Ground-state bootstrap of a circuit of six Josephson junctions on three islands

Superconducting islands 1, 2 and 3 and the ground, 0, are joined by the junctions 1–0, 1–2 (flux phase π), 1–3 (two pairs at a time), 2–0, 2–3 (two pairs at a time, flux phase π) and 3–0. A junction of the default area, 1, has capacitance C and Josephson energy 1, in units of e²/2C. A further capacitance 2C joins 2–0. H = 4nᵀc⁻¹n + V, where c is the capacitance matrix in units of C, nⱼ = −i ∂/∂φⱼ counts Cooper pairs, with no cut-off, and
  V = −cos φ₁ − cos φ₂ − cos φ₃ + cos(φ₁ − φ₂) − cos(2φ₁ − 2φ₃) + cos(2φ₂ − 2φ₃).
Bound the ground energy E₀ on both sides.

Bounds are rounded outwards (lower ones down, upper ones up). Gaps and growth factors come from the printed numbers.

Here c = [3, −1, −1; −1, 5, −1; −1, −1, 3], so the charging energy is 1.75n₁² + n₁n₂ + 1.5n₁n₃ + n₂² + n₂n₃ + 1.75n₃². The ground state is invariant under (φ₁, φ₂, φ₃) → (−φ₁, −φ₂, −φ₃). For an angle θ, write i[H, θ] = 2κm with [θ, m] = i, and V′ = i[m, V]. The stationarity of m sin tθ is the recursion 2κt⟨m cos tθ m⟩ = ⟨V′ sin tθ⟩ − ½κt³⟨cos tθ⟩. For instance, at t = 1:
  θ = 2φ₁ − 2φ₃: κ = 8, m = 0.25n₁ − 0.25n₃, V′ = 0.25 sin φ₁ − 0.25 sin φ₃ − 0.25 sin(φ₁ − φ₂) + sin(2φ₁ − 2φ₃) − 0.5 sin(2φ₂ − 2φ₃)
    ⟨m cos θ m⟩ = (4 + ⟨cos(2φ₁ − φ₃)⟩ + ⟨cos(φ₁ − 2φ₃)⟩ − 32⟨cos(2φ₁ − 2φ₃)⟩ − 2⟨cos(2φ₁ − 2φ₂)⟩ − ⟨cos(φ₁ + φ₂ − 2φ₃)⟩ − ⟨cos(3φ₁ − 2φ₃)⟩ − ⟨cos(2φ₁ − 3φ₃)⟩ + ⟨cos(3φ₁ − φ₂ − 2φ₃)⟩ − 4⟨cos(4φ₁ − 4φ₃)⟩ + 2⟨cos(2φ₁ + 2φ₂ − 4φ₃)⟩)/128
  θ = φ₁: κ = 1.75, m = (7n₁ + 2n₂ + 3n₃)/7, V′ = (7 sin φ₁ + 2 sin φ₂ + 3 sin φ₃ − 5 sin(φ₁ − φ₂) + 8 sin(2φ₁ − 2φ₃) + 2 sin(2φ₂ − 2φ₃))/7
    ⟨m cos θ m⟩ = (28 − 49⟨cos φ₁⟩ − 20⟨cos φ₂⟩ − 28⟨cos 2φ₁⟩ − 8⟨cos(φ₁ + φ₂)⟩ − 12⟨cos(φ₁ + φ₃)⟩ + 12⟨cos(φ₁ − φ₃)⟩ + 8⟨cos(φ₁ − φ₂)⟩ + 20⟨cos(2φ₁ − φ₂)⟩ + 32⟨cos(φ₁ − 2φ₃)⟩ − 32⟨cos(3φ₁ − 2φ₃)⟩ − 8⟨cos(φ₁ + 2φ₂ − 2φ₃)⟩ + 8⟨cos(φ₁ − 2φ₂ + 2φ₃)⟩)/196

For a real periodic F, H is the local energy ε = (H exp F)/exp F plus a positive form in the operators ∂ⱼ − ∂ⱼF. Take
  F = 0.39 cos φ₁ + 0.37 cos φ₂ + 0.29 cos φ₃ − 0.34 cos(φ₁ − φ₂) + 0.11 cos(2φ₁ − 2φ₃) − 0.12 cos(2φ₂ − 2φ₃)
  ∂₁F = −0.39 sin φ₁ + 0.34 sin(φ₁ − φ₂) − 0.22 sin(2φ₁ − 2φ₃)
  ∂₂F = −0.37 sin φ₂ − 0.34 sin(φ₁ − φ₂) + 0.24 sin(2φ₂ − 2φ₃)
  ∂₃F = −0.29 sin φ₃ + 0.22 sin(2φ₁ − 2φ₃) − 0.24 sin(2φ₂ − 2φ₃)
  ε = (−38006 − 20368 cos φ₁ − 37140 cos φ₂ − 39400 cos φ₃ + 10647 cos 2φ₁ + 5772 cos(φ₁ + φ₂) + 6786 cos(φ₁ + φ₃) − 6786 cos(φ₁ − φ₃) + 26628 cos(φ₁ − φ₂) + 5476 cos 2φ₂ + 4292 cos(φ₂ + φ₃) − 4292 cos(φ₂ − φ₃) + 5887 cos 2φ₃ − 5104 cos(2φ₁ − φ₃) − 13260 cos(2φ₁ − φ₂) − 6864 cos(φ₁ − 2φ₃) − 1972 cos(φ₁ − φ₂ + φ₃) + 1972 cos(φ₁ − φ₂ − φ₃) − 5032 cos(φ₁ − 2φ₂) + 6960 cos(2φ₂ − φ₃) + 3552 cos(φ₂ − 2φ₃) − 9600 cos(2φ₁ − 2φ₃) + 12316 cos(2φ₁ − 2φ₂) + 1088 cos(φ₁ + φ₂ − 2φ₃) + 12800 cos(2φ₂ − 2φ₃) + 6864 cos(3φ₁ − 2φ₃) + 5104 cos(2φ₁ − 3φ₃) + 1872 cos(φ₁ + 2φ₂ − 2φ₃) − 1872 cos(φ₁ − 2φ₂ + 2φ₃) − 3552 cos(3φ₂ − 2φ₃) − 6960 cos(2φ₂ − 3φ₃) − 5984 cos(3φ₁ − φ₂ − 2φ₃) + 4896 cos(φ₁ − 3φ₂ + 2φ₃) + 3872 cos(4φ₁ − 4φ₃) − 4224 cos(2φ₁ + 2φ₂ − 4φ₃) + 4032 cos(4φ₂ − 4φ₃))/80000
A sum of squares proves ε ≥ −1.6, so E₀ ≥ −1.6.

At level L, an operator O combines products of up to L of V's exponentials, and of up to L − 1 with one nⱼ. Every state has ⟨O†O⟩ ≥ 0, and the ground state is stationary and has ⟨O†[H, O]⟩ ≥ 0 too. The least and greatest ⟨H⟩ that they allow bound E₀, by exactly checked semidefinite duals. The gap is from the lower bound to the best trial energy, relative to the energy gained from V, −E₀ ≈ 0.950.

L | operators | lower, from ⟨O†O⟩ alone | lower | upper | gap | seconds
1 | 16 | −1.668 | −1.270 | none | 0.34 | 0.1
2 | 114 | −0.978 | −0.9558 | 0.896 | 0.0065 | 110

Trial states give E₀ ≤ −0.674 (a product state) and E₀ ≤ −0.9496 (all |nⱼ| ≤ 9). With constraints left out at level 2:

restriction | lower | distance from the best trial energy grows by
no product of two exponentials | −1.034 | ×14
no new operator uses φ₁ | −0.974 | ×3.9
no new operator uses φ₂ | −0.974 | ×3.9

The constraints bound other means too. The last two columns are uncertified.

mean of | certified at level 2, with ⟨H⟩ ≤ the trial energy | an optimum of ⟨O†O⟩ ≥ 0 at level 1 | product state
cos φ₁ | [0.20, 0.32] | 0.38 | 0.27
cos(φ₁ − φ₂) | [−0.23, −0.11] | −0.20 | 0.14

Second-order perturbation theory gives −1.491, which is provably too low.